Weighted clusters for the spin-1 bilinear-biquadratic model on a four-coordinated tetragonal net, J = (1, 0.2), b = 1.5

Spins 1 sit on an infinite four-coordinated tetragonal net. Its 3D cell has four sites (A1 to A4), and A4(0,0,−1) is A4 shifted by (0,0,−1) cells. Each cell's eight bonds form two symmetry classes:
class 1, J₁ = 1: A1–A2, A1–A4(0,0,−1), A2–A3, A3–A4 (making chains)
class 2, J₂ = 0.2: A1–A2(0,1,1), A1–A4(1,0,−2), A2–A3(1,0,1), A3–A4(0,−1,1) (making chains)
H = Σ J [Sᵢ·Sⱼ + b (Sᵢ·Sⱼ)²] counts each bond once, with b = 1.5 and ħ = 1. Bound the ground-state energy per site, e.

Bounds are rounded outwards (lower ones down, upper ones up). Unless stated otherwise, gaps and percentages come from the printed numbers.

Let c₁, c₂ be the means of ⟨S·S⟩ over each class and q₁, q₂ those of ⟨(S·S)²⟩ over each class. Then e = c₁ + 0.2 c₂ + 1.5 q₁ + 0.3 q₂. One bond has S·S = −2, −1, 1 at total spin 0, 1, 2, with levels 4, 0.5, 2.5 in class 1; 0.8, 0.1, 0.5 in class 2. Term by term, e ≥ 0.5 + 0.1 = 0.6000.

Any state bounds e from above. These repeat a unit along the given cell vectors, perhaps with commuting or disjoint gates on top, so that interval arithmetic can evaluate them on the infinite lattice.
optimized unit | repeated by | e ≤
four unentangled spins | (1,0,0) (0,1,0) (0,0,1) | 1.8 + 10⁻⁶
two 10-site clusters | (1,0,1) (0,1,2) (0,1,−3) | 1.2783
two 10-site clusters joined by two 3-site gates | (1,0,0) (0,1,2) (0,1,−3) | 1.2462

For Anderson's cluster bound, spread one cell's total couplings, 4 for c₁, 0.8 for c₂, 6 for q₁ and 1.2 for q₂, over the matching terms in a cluster, to make an operator W. Averaged over its symmetry copies, ⟨W⟩ = 4e in the ground state, so e ≥ λ/4 for its lowest eigenvalue λ. The weights can be tuned, and other terms added with weights that cancel over equivalent places, since neither changes that average. These are five of 35 clusters tried with tuned weights, each the best trade-off of bound and simplicity in its size range, except IV, picked as a weaker contrast:
I, A1 with its four neighbours: A1, A2, A4(0,0,−1), A2(0,1,1), A4(1,0,−2)
II, a class-1 bond with four of its six neighbours: A1, A2, A3, A4(0,0,−1), A3(1,0,1), A4(1,0,−2)
III, a class-1 bond with four of its six neighbours and two further sites: A1, A2, A3, A4(0,0,−1), A3(1,0,1), A4(1,0,−2), A4, A3(0,0,−1)
IV, a class-2 bond with its six neighbours: A1, A2(0,1,1), A4(0,0,−1), A3(0,1,1), A2, A1(0,1,1), A4(1,0,−2), A3(1,1,2)
V, a class-1 bond with its six neighbours and two further sites: A1, A2, A3, A4(0,0,−1), A3(1,0,1), A4(1,0,−2), A1(0,−1,−1), A2(0,1,1), A4, A3(0,0,−1)

The table has certified lower bounds on e, with the number of free weights in brackets. The gap is from a row's best bound to the best trial state's energy, relative to 1.1538, that state's depth below the infinite-temperature energy 2.4.
cluster | sites | bonds by class | equal weights | tuned weights | added pair terms | added four-site terms | gap | seconds
I | 5 | 2+2 | 0.8693 | none free | none free | none free | 33% | <0.1
II | 6 | 3+2 | 0.9735 | 1.0386 (2) | none free | none free | 18% | 0.2
III | 8 | 5+2 | 1.0066 | 1.0851 (4) | 1.0857 (8) | 1.0863 (14) | 14% | 1
IV | 8 | 4+3 | 0.8801 | 0.8820 (4) | 0.8820 (8) | 0.8820 (14) | 32% | 0.7
V | 10 | 5+4 | 1.0305 | 1.0996 (6) | 1.1042 (18) | not run | 12% | 42
On V, tuned weights close 32% of the gap from 1.0305 and added pair terms 2.1%. The 6 sites of II beat the 8 of IV by 0.1566.

Number the sites of V from 1 to 10. Each row's terms share its weight evenly.
for | terms | equal weight | mean in a ground state of that W | tuned weight
c₁ | 1–2 | 0.8 | −0.436 | 1.5
c₁ | 1–4, 2–3 | 1.6 | −0.775 | 1.9
c₁ | 3–9, 4–10 | 1.6 | −0.956 | 0.6
c₂ | 1–6, 2–5 | 0.4 | −0.133 | 0.4
c₂ | 1–8, 2–7 | 0.4 | −0.133 | 0.4
q₁ | 1–2 | 1.2 | 1.059 | 2.1
q₁ | 1–4, 2–3 | 2.4 | 1.012 | 3.1
q₁ | 3–9, 4–10 | 2.4 | 1.001 | 0.8
q₂ | 1–6, 2–5 | 0.6 | 1.038 | 0.6
q₂ | 1–8, 2–7 | 0.6 | 1.038 | 0.6
Equal weights let c₁ be −0.956 on 3–9 but −0.436 on the equivalent 1–2. Tuning gives these two terms the weights 0.30 and 1.5, and both means become −0.744 in a mixture of the tuned W's lowest states. For total Sᶻ = 0, 1, 2, 3, 4, W's lowest levels are 4.3977, 4.4238, 4.4238, 4.4468, 4.4635, and no other sector goes below the least of them. With these rounded weights, interval Cholesky factorization proves W ≥ 4.3976, so e ≥ 1.0994. The table's 1.0996 comes from a separate certificate, with the weights tuned to seven decimals.

That optimum still tells apart operators that the lattice makes equivalent. Added terms equalize the sets (a), (b) and (c) in turn, each the best of up to four tried, using three of the twelve further free weights.
set | added terms | mean just before its turn | weight
(a) | (S·S)² on 3–8, 4–7 | 1.419 | −0.09
(a) | (S·S)² on 5–9, 6–10 | 1.712 | 0.09
(b) | S·S on 3–6, 4–5 | −0.015 | 0.06
(b) | S·S on 7–9, 8–10 | −0.118 | −0.06
(c) | (S·S)² on 1–5, 2–6 | 1.395 | −0.05
(c) | (S·S)² on 3–7, 4–8 | 1.478 | 0.05
The ten earlier weights are now 1.44, 1.98, 0.58, 0.38, 0.42, 1.99, 2.95, 1.06, 0.51, 0.69. With this rounding, W ≥ 4.4108, so e ≥ 1.1027, a gain of 0.0033. With unrounded weights, the three steps bring 64.4%, 18.4% and 17.2% of the gain. The table's 1.1042 comes from a separate certificate, with all 18 free weights tuned to seven decimals.

The best lower bound is the table's entry for V with added pair terms, whose certificate isn't printed. So 1.1042 ≤ e ≤ 1.2462, which is 0.5538 to 0.6958 below the unentangled state's 1.8. Diagonalizing 12 sites with periods (1,0,0) (0,1,0) (0,0,3) gives an uncertified 1.1588.
uncertified mean | optimum of cluster V | best trial state | difference × coefficient in e
c₁ | −0.7434 | −0.6973 | 0.0461
c₂ | −0.0625 | 0.0000 | 0.0125
q₁ | 1.0185 | 1.0301 | 0.0174
q₂ | 1.1082 | 1.3276 | 0.0658
The last column adds up to 0.1418, which differs from cluster V's gap of 0.1420 owing to rounding.

Retuning cluster III, without added terms, at other values of b gives these bounds, beside its uncertified means:
b | e ≥ | c₁ | c₂ | q₁ | q₂
0 | −1.6011 | −1.38 | −1.09 | 2.46 | 2.09
0.5 | −0.3051 | −1.11 | −0.70 | 1.55 | 1.66
1 | 0.4495 | −0.79 | −0.37 | 1.07 | 1.21
2 | 1.7036 | −0.70 | −0.26 | 1.01 | 1.09
2.5 | 2.3155 | −0.68 | −0.26 | 1.01 | 1.06
3.5 | 3.5303 | −0.66 | −0.27 | 1.00 | 1.04
Used as a trial state at another b, the original ground state has energy e + (q₁ + 0.2 q₂)(b − 1.5), which can't be below that row's bound. Since e ≤ 1.2462, b = 0.5 gives q₁ + 0.2 q₂ ≤ (−0.3051 − 1.2462)/(−1) ≤ 1.552.